Delsarte–Yudin and Cohn–Woo three-point bounds for 16 axes on ℝP³ with the frame potential (1 − r²)⁵

N = 16 undirected axes in ℝ⁴ act as classical particles. Two at an angle θ have the distance r = sin θ. (As unit quaternions they are orientations of a rigid body, and θ is half the rotation angle.) The energy E sums (1 − r²)⁵ over all 120 pairs, and E₀ is its minimum.

Bounds are rounded outwards (lower ones down, upper ones up). The percentages that pairs and triples leave or close come from the printed bounds.

With t = cos²θ, a pair has f(t) = t⁵. The zonal polynomials of ℝP³ are P₁ = (4t − 1)/3, P₂ = (16t² − 12t + 1)/5, P₃ = (64t³ − 80t² + 24t − 1)/7, P₄ = (256t⁴ − 448t³ + 240t² − 40t + 1)/9, … By the addition theorem, each structure factor S_k = 1 + (1/8) Σ_pairs P_k(t) is a sum of squares. For h = Σ c_k P_k,
E = 128 c₀ − 8 h(1) + Σ_pairs (f − h) + 8 Σ_(k≥1) c_k S_k,
so E₀ ≥ 128 c₀ − 8 h(1) if h ≤ f and c₁, c₂, … ≥ 0.

Where should h touch f? The uniform moments are ⟨t^j⟩ = 1/4, 1/8, 5/64, … If S₁ to S_m vanished, a particle's 15 partners would have Σ t^j = 16⟨t^j⟩ − 1 = 3, 1, 1/4, … up to j = m. Rule m, the Gauss or Radau quadrature for these sums, puts w partners at each root t of a polynomial. As f's derivatives are nonnegative, its Hermite interpolant there is an h ≤ f. Each has c_k ≥ 0, and proves E₀ ≥ 8 Σ w f. The last column is the rule's own 1 + Σ w P_(m+1)(t), which no real configuration can make negative. All entries are calculated from the unrounded t and w.
m | polynomial | t (w) | f(t) | lower bound | S_(m+1)
1 | 5t − 1 | 1/5 (15) | 0.0003200 | 0.038 | −1.3
2 | t(3t − 1) | 0 (6), 1/3 (9) | 0, 0.004115 | 0.296 | 0.76
At m = 3, 24t² − 3t − 1 has a root outside (0, 1). Rule 2 has S₄ = 2.6, S₅ = −0.43, S₆ = 1.3, S₇ = 1.3, S₈ = 1.0. Imposing S_k ≥ 0 up to k = 14 gives 0.3197.

For an explicit h of degree 2, round the nodes to 0, 0.3, 0.3 (doubled where h is tangent). Calculated unrounded and shown to 5 decimals, f's divided differences are
order 0: 0, 0.00243, 0.00243
order 1: 0.0081, 0.0405
order 2: 0.108
h = 0.0081t + 0.108t(t − 0.3)
= −0.0243t + 0.108t²
= 0.00743 + 0.04253 P₁ + 0.03375 P₂.
Here f − h = t(t − 0.3)² f⁽³⁾(ξ)/6 ≥ 0, h(1) = 0.0837 and E₀ ≥ 0.28.

Could real particles follow rule 2? Call its shells A, B. The polynomials ℓ_a = Σ ℓ_ak P_k that are 1 on shell a and 0 on the others are 0.25 − 2.25 P₁, 0.75 + 2.25 P₁. Sums of their products would be uniform averages, so a pair in shell c, at t, would carry 16 Σ ℓ_ak ℓ_bk P_k(t)/n_k − ℓ_a(1)δ_bc − ℓ_b(1)δ_ac triangles with the other sides a and b, where n_k = 1, 9 counts harmonics. The table uses the unrounded t and ℓ.
ab on c | Gram determinant (best signs) | count
AA on A | 1 | 2
AB on A | 0.667 | 3
BB on A | 0.333 | 6
AA on B | 0.667 | 2
AB on B | 0.333 | 4
BB on B | 0.385 | 4
The counts show no obstruction.

For three distinct particles x, y, z let u = x·y, v = x·z, p = y·z − uv and q = (1 − u²)(1 − v²). The zonal polynomials of the azimuths about x become Q₀ = 1, Q₁ = p, Q₂ = (3p² − q)/2, Q₃ = (5p³ − 3pq)/2, Q₄ = (35p⁴ − 30p²q + 3q²)/8, Q₅ = (63p⁵ − 70p³q + 15pq²)/8, … Averaged over triples, for i, j of the parity of k, M_k[i, j] = 14⟨u^i v^j Q_k⟩ + ⟨u^(i+j) (1 − u²)^k⟩ is positive semidefinite, by the same addition theorem, and the Gram determinant requires q ≥ p². A semidefinite program adds this up to total degree D, and interval arithmetic verifies its bound.
D | moments | nearest shells t (w) with w > 0.06, uncertified | lower bound | seconds
8 | 14 | 0.01 (6.5), 0.34 (8.5) | no gain | 0.3
12 | 33 | 0.01 (5.2), 0.07 (1.4), 0.35 (8.3) | 0.3316 | 0.4
16 | 63 | 0.003 (4.2), 0.05 (2.7), 0.22 (0.2), 0.35 (8) | 0.3499 | 0.9
20 | 107 | 0.002 (4.3), 0.05 (2.1), 0.12 (0.8), 0.35 (7.9) | 0.3532 | 7.7
24 | 168 | 0.001 (3.7), 0.04 (2.3), 0.1 (1.1), 0.35 (7.9) | 0.3537 | 42

The best of 1000 numerical descents has, numerically, 3 kinds of site (12 + 3 + 1). Its pairs lie at t = 0 (×18), 0.023 (×24), 0.054 (×12), 0.233 (×12), 0.285 (×6), 0.380 (×24), 0.383 (×24), where f = 0, 6×10⁻⁹, 4.720×10⁻⁷, 0.0006870, 0.001884, 0.007932, 0.008294 (at the unrounded t). Its verified energy gives 0.3537 ≤ E₀ ≤ 0.4090. Pairs alone leave 22% of the upper bound. Triples close 0% of that at D = 8, 13.3% at D = 12, 33.8% at D = 16, 37.5% at D = 20 and 38.1% at D = 24, leaving 14%.

At D = 16 the gain over pairs (uncertified) falls to 91% without q ≥ p², 28% without M₁, 19% without M₂, 15% without M₃, 82% without M₄ and 76% without M₅. It stays above 95% without M₀. These tests don't cover the other constraints. At D = 24, S₁ to S₆ are 0.00051, 0.022, 0.86, 2.2, 0.22, 0.77 in the relaxed optimum and 0.0046, 0.065, 0.85, 2.0, 0.40, 0.70 in the trial. On the trial, the certificate's slack comes from M₂ (38%), M₅ (22%), penalized triangles (14%), M₄ (8%) and smaller terms (18%).